Weighted clusters for the mixed-spin (1/2, 1) XXZ model on the two-sublattice simple cubic lattice, Δ = 1.5

Spins 1/2 (A sites) and 1 (B sites) sit on the infinite simple cubic lattice. Its 3D cell has two sites (A, B), and B(0,1,0) is B shifted by (0,1,0) cells. Each cell's six bonds are equivalent, with J = 1: A–B, A–B(0,1,0), A–B(0,0,−1), A–B(−1,1,0), A–B(−1,0,−1), A–B(−1,1,−1).
H = Σ J (SˣᵢSˣⱼ + SʸᵢSʸⱼ + Δ SᶻᵢSᶻⱼ) counts each bond once, with Δ = 1.5 and ħ = 1. Bound the ground-state energy per site, e.

Bounds are rounded outwards (lower ones down, upper ones up), and the levels in the term-by-term sum down; a tiny safety margin can shift even round values. Gaps and percentages come from the printed numbers.

Let t be the mean of ⟨SˣSˣ + SʸSʸ⟩ over the bonds and z that of ⟨SᶻSᶻ⟩ over the bonds. Then e = 3t + 4.5 z. One bond splits by its total Sᶻ, with levels −0.375 ± √0.640625, 0.75. Term by term, e ≥ −3 × 1.1754 = −3.5262.

Any state bounds e from above. These repeat a unit along the given cell vectors, perhaps with commuting or disjoint gates on top, so that interval arithmetic can evaluate them on the infinite lattice.
optimized unit | repeated by | e ≤
two unentangled spins | (1,0,0) (0,1,0) (0,0,1) | −2.25 + 10⁻⁶
two spins with 6 commuting gates exp(−iθSᶻSᶻ), one a bond, in local axes | (1,0,0) (0,1,0) (0,0,1) | −2.3712
one 12-site cluster | (1,1,1) (1,−1,−1) (1,−2,1) | −2.3197
two 12-site clusters joined by one 4-site, six 3-site and one 2-site gate | (2,−1,1) (1,1,−1) (0,2,2) | −2.3496

For Anderson's cluster bound, spread one cell's total couplings, 6 for t and 9 for z, over the matching terms in a cluster, to make an operator W. Averaged over its symmetry copies, ⟨W⟩ = 2e in the ground state, so e ≥ λ/2 for its lowest eigenvalue λ. The weights can be tuned, and other terms added with weights that cancel over equivalent places, since neither changes that average. These are six of 37 clusters tried with tuned weights, each the best trade-off of bound and simplicity in its size range, except IV, picked as a weaker contrast:
I, a square: A, B, A(0,−1,0), B(−1,0,−1)
II, A with four of its six neighbours: A, B(0,1,0), B(0,0,−1), B(−1,1,0), B(−1,0,−1)
III, A with five of its six neighbours: A, B(−1,1,−1), B(0,1,0), B(0,0,−1), B(−1,1,0), B(−1,0,−1)
IV, B with its six neighbours: B, A, A(0,−1,0), A(0,0,1), A(1,−1,0), A(1,0,1), A(1,−1,1)
V, A with its six neighbours and one further site: A, B(−1,1,−1), B, A(−1,1,−1), B(0,1,0), B(0,0,−1), B(−1,1,0), B(−1,0,−1)
VI, A with its six neighbours and two further sites: A, B(−1,1,−1), B, A(−1,1,−1), A(1,−1,1), B(0,1,0), B(0,0,−1), B(−1,1,0), B(−1,0,−1)

The table has certified lower bounds on e, with the number of free weights in brackets. The gap is from a row's best bound to the best trial state's energy, relative to that energy's magnitude, 2.3712.
cluster | sites | bonds | equal weights | tuned weights | added one- and two-site terms | added three-site terms | gap | seconds
I | 4 | 4 | −2.7705 | none free | none free | none free | 17% | <0.1
II | 5 | 4 | −2.5176 | none free | none free | none free | 6.2% | 0.1
III | 6 | 5 | −2.4613 | −2.4613 (2) | −2.4613 (6) | −2.4613 (17) | 3.8% | 0.7
IV | 7 | 6 | −2.5888 | none free | none free | none free | 9.2% | 0.3
V | 8 | 7 | −2.5233 | −2.4177 (6) | −2.4173 (17) | −2.4173 (53) | 1.9% | 1
VI | 9 | 8 | −2.5976 | −2.4164 (4) | −2.4151 (11) | not run | 1.9% | 2
On VI, tuned weights close 80% of the gap from −2.5976 and added one- and two-site terms 0.57%. The 6 sites of III beat the 7 of IV by 0.1275.

Number the sites of V from 1 to 8. Each row's terms share its weight evenly.
for | terms | equal weight | mean in a ground state of that W | tuned weight
t | 1–2 | 6/7 | −0.112 | 0.7
t | 1–3 | 6/7 | −0.115 | 1
t | 1–5, 1–6, 1–7, 1–8 | 24/7 | −0.115 | 4
t | 2–4 | 6/7 | −0.500 | 0.3
z | 1–2 | 9/7 | −0.397 | 5.8
z | 1–3 | 9/7 | −0.462 | 0.6
z | 1–5, 1–6, 1–7, 1–8 | 36/7 | −0.462 | 2.6
z | 2–4 | 9/7 | −0.424 | 0
Equal weights let t be −0.500 on 2–4 but −0.112 on the equivalent 1–2. Tuning gives these two terms the weights 0.30 and 0.70, and both means become −0.112 in a mixture of the tuned W's lowest states. For total Sᶻ = 3, 4, 5, 6, 7, W's lowest levels are −4.6786, −4.7734, −4.8358, −4.8161, 4.5000, and no other sector goes below the least of them. With these rounded weights, interval Cholesky factorization proves W ≥ −4.8359, so e ≥ −2.4180. The table's −2.4177 comes from a separate certificate, with the weights tuned to seven decimals.

The best lower bound is the table's entry for VI with added one- and two-site terms, whose certificate isn't printed. So −2.4151 ≤ e ≤ −2.3712, which is 0.1212 to 0.1651 below the unentangled state's −2.25. Quantum Monte Carlo on 1024 sites at temperature 1/20 gives an uncertified −2.3769 ± 0.0004, 87% of the way from the lower bound to the upper.
uncertified mean | optimum of cluster VI | best trial state | difference × coefficient in e
t | −0.1096 | −0.0785 | 0.0933
z | −0.4636 | −0.4746 | −0.0495
The last column adds up to 0.0438, which differs from cluster VI's gap of 0.0439 owing to rounding.

Retuning cluster V, without added terms, at other values of Δ gives these bounds, beside its uncertified means:
Δ | e ≥ | t | z
0 | −1.6202 | −0.54 | −0.04
0.5 | −1.6839 | −0.54 | −0.04
1 | −1.7501 | −0.34 | −0.24
2 | −3.1258 | −0.08 | −0.48
2.5 | −3.8506 | −0.07 | −0.49
3.5 | −5.3218 | −0.05 | −0.49
Used as a trial state at another Δ, the original ground state has energy e + (3z)(Δ − 1.5), which can't be below that row's bound. Since e ≤ −2.3712, Δ = 3.5 gives z ≥ (−5.3218 + 2.3712)/6 ≥ −0.492 and Δ = 1 gives z ≤ (−1.7501 + 2.3712)/(−1.5) ≤ −0.414.